Testing the textbook uncertainty estimate for a Coulomb potential with a 1/r⁴ core in two dimensions

(a) A particle in two dimensions has H = −∇² + V with V = 1/(2r⁴) − 36/r (ħ²/2m = 1). E₀ is its lowest energy with angular momentum ℓ = 1. The kinetic energy here is at least 4/⟨r²⟩. Let C be the minimum over s > 0 of F = 4/s² + V(s). Prove or refute the claim E₀ ≥ C.
(b) E₀ is its lowest energy with angular momentum ℓ = 2. The kinetic energy here is at least 9/⟨r²⟩. Let C be the minimum over s > 0 of F = 9/s² + V(s). The rest is as in (a).
(c) E₀ is its lowest energy with angular momentum ℓ = 3. The kinetic energy here is at least 16/⟨r²⟩. Let C be the minimum over s > 0 of F = 16/s² + V(s). The rest is as in (a).

Bounds, including those on C, are rounded outwards (lower ones down, upper ones up). Gaps and percentages come from the rounded numbers as printed.

(a) Writing ψ = re^(iθ)f(r) makes f a radial function in 4 dimensions, with ∇²f = f″ + 3f′/r and weight r³.

Jensen's inequality would settle it if V were convex in r², but −36/r is concave in it. Here F = −36/s + 4/s² + 1/(2s⁴), and
  s⁴(F + 97/2) = 97s⁴/2 − 36s³ + 4s² + 1/2 = (97/2)(s² − 36s/97 − 1/20)² + (216/101)(s − 101/240)² + 6069s²/195940 ≥ 0
while F(1/2) = −72 + 16 + 8 = −48. So C is at most that, and at least −97/2 = −48.5.

For real W(r), integrating ‖f′ + Wf‖² by parts gives H = A†A + U, with A = d/dr + W and U = V + div W − W², where div W = W′ + 3W/r (it is enough to treat f that vanish near r = 0). As A†A ≥ 0, E₀ ≥ inf U, and a number lies under U if the difference can be written with no negative term. With W = b + a/r², U = −b² + (3b − 36)/r − 2ab/r² + a/r³ + (1/2 − a²)/r⁴, and inf U is largest near a = −0.693 and b = 5.23. For W = 5 − 2/(3r²),
  div W = 15/r − 2/(3r³) and W² = 25 − 20/(3r²) + 4/(9r⁴)
  U = −25 − 21/r + 20/(3r²) − 2/(3r³) + 1/(18r⁴)
  r⁴(U + 45) = 20r⁴ − 21r³ + 20r²/3 − 2r/3 + 1/18 = 20(r² − 21r/40 + 1/40)² + (37/240)(r − 17/37)² + 7/666 ≥ 0
so E₀ ≥ −45. That exceeds C, so the claim is true here.

Upper bound. The mean energy of any trial state is at least E₀. Take f = φ = r^(7/2) e^(−9r), so that f′/φ = 7/(2r) − 9. Averaging over the normalized φ², ⟨rⁿ⁺¹⟩/⟨rⁿ⟩ = (n + 11)/18, so ⟨1/r⁴⟩ = 729/35, ⟨1/r²⟩ = 18/5 and ⟨1/r⟩ = 9/5. Then
  kinetic = ⟨81 − 63/r + 49/(4r²)⟩ = 81 − 567/5 + 441/10 = 117/10
  potential = ⟨−36/r + 1/(2r⁴)⟩ = −324/5 + 729/70 = −3807/70
and E₀ ≤ 117/10 − 3807/70 = −1494/35 < −42.68.

So −45.00 ≤ E₀ ≤ −42.68, a gap of 8.3% of the height above the bottom of the well (27.9). Numerically (uncertified) E₀ ≈ −42.902. On the same scale the lower bound misses it by 7.5%, and the upper by 0.80%. C ≈ −48.243 lies below the numerical E₀ by 19% of that scale.

(b) Writing ψ = r²e^(2iθ)f(r) makes f a radial function in 6 dimensions, with ∇²f = f″ + 5f′/r and weight r⁵.

Jensen's inequality would settle it if V were convex in r², but −36/r is concave in it. Here F = −36/s + 9/s² + 1/(2s⁴), and
  s⁴(F + 63/2) = 63s⁴/2 − 36s³ + 9s² + 1/2 = (63/2)(s² − 4s/7 − 1/24)² + (75/56)(s − 14/25)² + 81/3200 ≥ 0
while F(2/3) = −54 + 81/4 + 81/32 = −999/32 < −31.2. So C is at most that, and at least −63/2 = −31.5.

Take f = φ = r² e^(−7r), so that f′/φ = 2/r − 7. Averaging over the normalized φ², ⟨rⁿ⁺¹⟩/⟨rⁿ⟩ = (n + 10)/14, so ⟨1/r⁴⟩ = 343/27, ⟨1/r²⟩ = 49/18 and ⟨1/r⟩ = 14/9. Then
  kinetic = ⟨49 − 28/r + 4/r²⟩ = 49 − 392/9 + 98/9 = 49/3
  potential = ⟨−36/r + 1/(2r⁴)⟩ = −56 + 343/54 = −2681/54
and E₀ ≤ 49/3 − 2681/54 = −1799/54 < −33.3. That is less than C, so the claim is false.

A valid lower bound. For real W(r), integrating ‖f′ + Wf‖² by parts gives H = A†A + U, with A = d/dr + W and U = V + div W − W², where div W = W′ + 5W/r (it is enough to treat f that vanish near r = 0). With W = a, U = −a² + (5a − 36)/r + 1/(2r⁴), and inf U is largest near a = 4.64. For W = 5,
  div W = 25/r and W² = 25
  U = −25 − 11/r + 1/(2r⁴)
  r⁴(U + 119/3) = 44r⁴/3 − 11r³ + 1/2 = (44/3)(r² − 3r/8 − 1/10)² + (209/240)(r − 12/19)² + 17/2850 ≥ 0
so E₀ ≥ −119/3 > −39.7.

So −39.7 ≤ E₀ ≤ −33.3, a gap of 19% of the binding energy. Numerically (uncertified) E₀ ≈ −33.51. On the same scale the lower bound misses it by 18%, and the upper by 0.63%. C ≈ −31.30 lies above the numerical E₀ by 6.6% of that scale.

(c) Writing ψ = r³e^(3iθ)f(r) makes f a radial function in 8 dimensions, with ∇²f = f″ + 7f′/r and weight r⁷.

Jensen's inequality would settle it if V were convex in r², but −36/r is concave in it. Here F = −36/s + 16/s² + 1/(2s⁴), and
  s⁴(F + 7060/361) = 7060s⁴/361 − 36s³ + 16s² + 1/2 = (s − 19/20)²(7060s²/361 + 22s/19 + 11/20) + 29/8000 ≥ 0
while F(1) = −36 + 16 + 1/2 = −39/2 = −19.5. So C is at most that, and at least −7060/361 > −19.56.

Take f = φ = r^(3/2) e^(−6r), so that f′/φ = 3/(2r) − 6. Averaging over the normalized φ², ⟨rⁿ⁺¹⟩/⟨rⁿ⟩ = (n + 11)/12, so ⟨1/r⁴⟩ = 144/35, ⟨1/r²⟩ = 8/5 and ⟨1/r⟩ = 6/5. Then
  kinetic = ⟨36 − 18/r + 9/(4r²)⟩ = 36 − 108/5 + 18/5 = 18
  potential = ⟨−36/r + 1/(2r⁴)⟩ = −216/5 + 72/35 = −288/7
and E₀ ≤ 18 − 288/7 = −162/7 < −23.14. That is less than C, so the claim is false.

A valid lower bound. For real W(r), integrating ‖f′ + Wf‖² by parts gives H = A†A + U, with A = d/dr + W and U = V + div W − W², where div W = W′ + 7W/r (it is enough to treat f that vanish near r = 0). With W = a, U = −a² + (7a − 36)/r + 1/(2r⁴), and inf U is largest near a = 4.52. For W = 9/2,
  div W = 63/(2r) and W² = 81/4
  U = −81/4 − 9/(2r) + 1/(2r⁴)
  r⁴(U + 99/4) = 9r⁴/2 − 9r³/2 + 1/2 = (r − 3/4)²(9r²/2 + 9r/4 + 27/32) + 13/512 ≥ 0
so E₀ ≥ −99/4 = −24.75.

So −24.75 ≤ E₀ ≤ −23.14, a gap of 6.9% of the binding energy. Numerically (uncertified) E₀ ≈ −23.191. On the same scale the lower bound misses it by 6.7%, and the upper by 0.22%. C ≈ −19.552 lies above the numerical E₀ by 16% of that scale.